Ising network of six spins with a uniform cavity mode

With Pauli matrices X, Y, Z, and no cut-off on the quanta, whose energy is the unit,
H = h + a†a + gV(a + a†), g = 0.4,
h = 0.5(X₁ + X₂ + X₃ + X₄ + X₅ + X₆) + 0.5(Z₁Z₂ + Z₂Z₃ + Z₂Z₄ + Z₃Z₄ + Z₃Z₅ + Z₃Z₆ + Z₄Z₅ + Z₄Z₆),
V = X₁ + X₂ + X₃ + X₄ + X₅ + X₆.
Enclose the lowest energy E.

Bounds are rounded outwards (lower ones down, upper ones up). Gaps come from the printed numbers.

h has the lowest level −3.909. With |A|² = A†A, dropping |a + gV|² leaves h − 0.16V² ≥ −9.013, where
V² = 6 + 2(X₁X₂ + X₁X₃ + X₁X₄ + X₁X₅ + X₁X₆ + X₂X₃ + X₂X₄ + X₂X₅ + X₂X₆ + X₃X₄ + X₃X₅ + X₃X₆ + X₄X₅ + X₄X₆ + X₅X₆).
The bound ignores the commutators
C = [h, V] = i(Y₁Z₂ + Z₁Y₂ + Y₂Z₃ + Z₂Y₃ + Y₂Z₄ + Z₂Y₄ + Y₃Z₄ + Z₃Y₄ + Y₃Z₅ + Z₃Y₅ + Y₃Z₆ + Z₃Y₆ + Y₄Z₅ + Z₄Y₅ + Y₄Z₆ + Z₄Y₆),
D = [V, C] = 4(Y₁Y₂ − Z₁Z₂ + Y₂Y₃ − Z₂Z₃ + Y₂Y₄ − Z₂Z₄ + Y₃Y₄ − Z₃Z₄ + Y₃Y₅ − Z₃Z₅ + Y₃Y₆ − Z₃Z₆ + Y₄Y₅ − Z₄Z₅ + Y₄Y₆ − Z₄Z₆),
C†C = 16 + 2(X₁X₂ + Y₁Y₃ + Z₁Z₃ + Y₁Y₄ + Z₁Z₄ + X₂X₃ + Y₂Y₃ + Z₂Z₃ + X₂X₄ + Y₂Y₄ + Z₂Z₄ + X₃X₄ + X₃X₅ + Y₃Y₅ + Z₃Z₅ + X₃X₆ + Y₃Y₆ + Z₃Z₆ + X₄X₅ + Y₄Y₅ + Z₄Z₅ + X₄X₆ + Y₄Y₆ + Z₄Z₆) + 4(Y₂Y₅ + Z₂Z₅ + Y₂Y₆ + Z₂Z₆ + Y₅Y₆ + Z₅Z₆) + 6(Y₃Y₄ + Z₃Z₄) + 2(Y₁Z₂Y₃Z₄ + Y₁Z₂Z₃Y₄ + Z₁Y₂Y₃Z₄ + Z₁Y₂Z₃Y₄ + Y₁Z₂Y₃Z₅ + Y₁Z₂Z₃Y₅ + Z₁Y₂Y₃Z₅ + Z₁Y₂Z₃Y₅ + Y₁Z₂Y₃Z₆ + Y₁Z₂Z₃Y₆ + Z₁Y₂Y₃Z₆ + Z₁Y₂Z₃Y₆ + Y₁Z₂Y₄Z₅ + Y₁Z₂Z₄Y₅ + Z₁Y₂Y₄Z₅ + Z₁Y₂Z₄Y₅ + Y₁Z₂Y₄Z₆ + Y₁Z₂Z₄Y₆ + Z₁Y₂Y₄Z₆ + Z₁Y₂Z₄Y₆ + Y₂Y₃Z₄Z₅ + Y₂Z₃Y₄Z₅ + Z₂Y₃Z₄Y₅ + Z₂Z₃Y₄Y₅ + Y₂Y₃Z₄Z₆ + Y₂Z₃Y₄Z₆ + Z₂Y₃Z₄Y₆ + Z₂Z₃Y₄Y₆ + Y₃Z₄Y₅Z₆ + Y₃Z₄Z₅Y₆ + Z₃Y₄Y₅Z₆ + Z₃Y₄Z₅Y₆) + 4(Y₂Z₃Z₄Y₅ + Z₂Y₃Y₄Z₅ + Y₂Z₃Z₄Y₆ + Z₂Y₃Y₄Z₆ + Y₃Y₄Z₅Z₆ + Z₃Z₄Y₅Y₆).

Eigenstates have ⟨[H, Va]⟩ = ⟨(C − V)a − gV²⟩ = 0. Adding cg times this and its adjoint turns the square into |a + g(1 − c)V − gcC|², and leaves h − g²[(1 + c²)V² − c(1 − c)D + c²C†C]. Its lowest level, a lower bound on E for any c, is at least −8.993 at c = 0.02, −8.986 at 0.03, −8.982 at 0.05, −9.018 at 0.1 and −9.119 at 0.15 (near the best of eleven values tried, 20 ms in all). For c = 0.05 the operator is
h − 0.1604V² + 0.0076D − 0.0004C†C.

The adiabatic bound works with the coordinate q = (a + a†)/2 instead. The zero-point energy of an oscillator of frequency κ gives a†a ≥ (1 − κ²)q² − (1 − κ)/2, and what is left can be minimized at each q. The lowest level of h + 0.8qV is concave in q, so it lies above its chords, and its slope is at most 4.8 in size. At q = −2.8, −2.4, …, 2.8 it is at least −10.696, −8.828, −6.992, −5.232, −3.76, −3.066, −3.109, −3.909, −5.444, −7.219, −9.061, −10.93, −12.815, −14.709, −16.608. With κ = 0.05 the worst piece is −3.345 − 4.735q + 0.9975q² − 0.475, at q ≈ 2.373, so E ≥ −9.440. A finer and wider grid gives −9.439 at κ = 0.05, and a coherent state at q = 2.4 gives E ≤ −8.948.

Ritz gives −5.436 with 1 quantum, −6.480 with 2, −7.724 with 4, −8.714 with 8 and −8.95280 with 16. From below, E ≥ x if every 64×64 pivot Fₙ = h + n − x − (n + 1)g²VFₙ₊₁⁻¹V is positive, where a completed square shows Fₙ ≥ n/2 for large n. With that and Ritz at 45 quanta, E is in [−8.9534499, −8.9534498] (0.2 s). Relative to the shift from h's level (≈ 5.04) the gaps are 1.2% (square), 0.57% (commutator) and 9.6% (adiabatic).

uncertified means | h | V² | D | C†C
lowest level at c = 0 | −3.42 | 34.94 | 8.05 | 31.21
at c = 0.05 | −3.38 | 35.18 | 7.06 | 31.48
Ritz state, with ⟨a†a⟩ ≈ 5.6 | −3.34 | 35.37 | 6.17 | 31.93

As g varies, with the lower bounds on the left:
g | square | commutator (c) | adiabatic (κ) | E | coherent state
0.1 | −4.137 | −4.123 (0.15) | −4.408 (0.55) | [−4.106, −4.105] | −4.087
0.2 | −4.977 | −4.944 (0.1) | −5.338 (0.2) | [−4.907, −4.906] | −4.886
0.3 | −6.602 | −6.569 (0.05) | −7.003 (0.1) | [−6.531, −6.530] | −6.519
0.4 | −9.013 | −8.982 (0.05) | −9.439 (0.05) | [−8.954, −8.953] | −8.948
0.6 | −16.099 | −16.078 (0.03) | −16.559 (0) | [−16.060, −16.059] | −16.050
0.8 | −26.126 | −26.112 (0.02) | −26.600 (0) | [−26.100, −26.099] | −26.097